35 particles with the Coulomb repulsion 1/r in a periodic 3D cell

35 identical classical particles lie in a periodic cell of volume 35, which is the primitive cell of an fcc lattice. They and their images interact by v(r) = 1/r, in a uniform neutralizing background. Enclose e₀, the least value of the energy per particle e.

Bounds are rounded outwards (lower ones down, upper ones up) after allowing for numerical error, which can move even a round value. Gaps come from the printed bounds.

The edges are 3.672, 3.672, 3.672, and the wave exp(2πik·x) with indices (n₁ n₂ n₃) has k² = q/26.962, where q = 3n₁² + 3n₂² + 3n₃² − 2n₁n₂ − 2n₁n₃ − 2n₂n₃. Take Ewald's split v = s + w with s = erfc(√π r)/r, and let a hat denote the Fourier transform. Then e = b + ½ Σ s(r) + ½ Σ m ŵ(k). The first sum is over a particle's partners and images, averaged over particles, and the second over k ≠ 0, with m = |Σ exp(2πik·x)|²/1225. The constant is b = [−ŝ(0) − w(0)]/2 = −1.5. Both sums are nonnegative, so e₀ ≥ −1.5001.

A Bravais lattice fits if its reciprocal basis has integer indices with determinant ±35. The best found are:
basis | q | first three r (partners) | ½ Σ s | ½ Σ m ŵ | e, at most
(2 −1 2) (1 4 2) (4 2 1) | 27, 35, 35 | 1.033 (2), 1.065 (2), 1.135 (4) | 0.02858 | 0.03205 | −1.43937
(1 0 3) (3 −1 1) (2 4 3) | 24, 35, 35 | 0.978 (2), 1.033 (2), 1.14 (2) | 0.03309 | 0.03794 | −1.4289
(1 0 3) (3 3 1) (3 −1 0) | 24, 27, 36 | 0.932 (2), 1.08 (2), 1.095 (2) | 0.0376 | 0.0428 | −1.4196
(2 0 3) (0 3 2) (3 2 0) | 27, 27, 27 | 1.001 (6), 1.388 (6), 1.442 (6) | 0.0381 | 0.0429 | −1.4190
The best of 304 numerical descents is lower by 0.00071. A particle's nearest partners average 0.57 at 1.01–1.03, 10.3 at 1.04–1.23, 1.03 at 1.24–1.28, 0.11 at 1.31, 0.69 at 1.33–1.34 and 0.23 at 1.36–1.37, and its verified energy gives e₀ ≤ −1.44008.

Following Delsarte and Yudin, move a function g(x) = Σ g_k cos(2πk·x)/35 from the first sum to the second. Both stay nonnegative if g lies below s summed over images and g_k ≥ −ŵ(k), and the bound rises by [g₀ − g(0)]/2. Linear programs find g, and Taylor bounds on boxes prove the inequality. Gaps are relative to the 0.0599 between b and the upper bound. Unused waves have g_k = 0, so their ½ Σ m ŵ is dropped, which is listed for the best trial on the same scale. The relaxed (dual) optimum can give an unused wave an impossible m ≤ −0.002, and the first with k² < 5.5 is named.
q up to | waves | lower bound | gap | dropped | violated | seconds
8 | 26 | −1.4969 | 95% | 53% | m(2 2 1) = −0.094 | 0.2
19 | 88 | −1.4834 | 72% | 51% | m(3 2 1) = −0.27 | 0.3
32 | 180 | −1.4760 | 60% | 30% | m(4 4 2) = −0.078 | 0.5
64 | 536 | −1.44817 | 14% | 0.13% | m(5 5 3) = −0.21 | 0.96
96 | 964 | −1.44745 | 12% | under 0.1% | m(6 6 5) = −0.044 | 6.6
131 | 1590 | −1.44741 | 12% | under 0.1% | m(8 5 5) = −0.022 | 12
So −1.44741 ≤ e₀ ≤ −1.44008.

Some waves of the best certificate, with m averaged over those related by symmetry (uncertified; 0 means zero within the solvers' tolerance):
indices | number | q | k | ŵ | ŵ + g_k | m, relaxed | m, trial
(1 1 1) | 8 | 3 | 0.334 | 2.02 | 2.01 | 0 | 4×10⁻⁶
(1 1 0) | 6 | 4 | 0.385 | 1.35 | 1.34 | 0 | 2×10⁻⁶
(2 1 1) | 12 | 8 | 0.545 | 0.422 | 0.401 | 0 | 2×10⁻⁵
(2 2 1) | 24 | 11 | 0.639 | 0.217 | 0.193 | 0 | 0.0001
(2 2 2) | 8 | 12 | 0.667 | 0.177 | 0.152 | 0 | 0.00036
(2 2 0) | 6 | 16 | 0.770 | 0.0831 | 0.0602 | 0 | 0.0002
(3 2 2) | 24 | 19 | 0.839 | 0.0494 | 0.0290 | 0 | 0.0012
(3 2 1) | 24 | 20 | 0.861 | 0.0417 | 0.0215 | 0 | 0.0016
(3 3 2) | 24 | 24 | 0.943 | 0.0218 | 0.00651 | 0 | 0.011
(3 3 1) | 24 | 27 | 1.001 | 0.0137 | 0.0022 | 0 | 0.013
(3 3 3) | 8 | 27 | 1.001 | 0.0137 | 0.0030 | 0 | 0.0011
(4 2 2) | 12 | 32 | 1.089 | 0.00644 | 0 | 0.11 | 0.17
(4 3 2) | 48 | 35 | 1.139 | 0.00415 | 0 | 0.18 | 0.14
(3 3 0) | 6 | 36 | 1.156 | 0.00359 | 0 | 0.19 | 0.067
(4 3 3) | 24 | 36 | 1.156 | 0.00359 | 0 | 0.072 | 0.060
(4 3 1) | 24 | 40 | 1.218 | 0.00203 | 0 | 0.029 | 0.018
(4 4 3) | 24 | 43 | 1.263 | 0.00133 | 0.00058 | 0 | 0.0083
(4 4 2) | 24 | 44 | 1.277 | 0.00116 | 0.00032 | 0 | 0.0074
Over all waves, and from unrounded values, the trial's ½ Σ (ŵ + g_k) m is 53% of the gap, with 11% from (3 3 2), and its pairs' s − g is the rest.

The infinite bcc crystal has e = −1.44423. That lies within the enclosure, so no frustration is proved.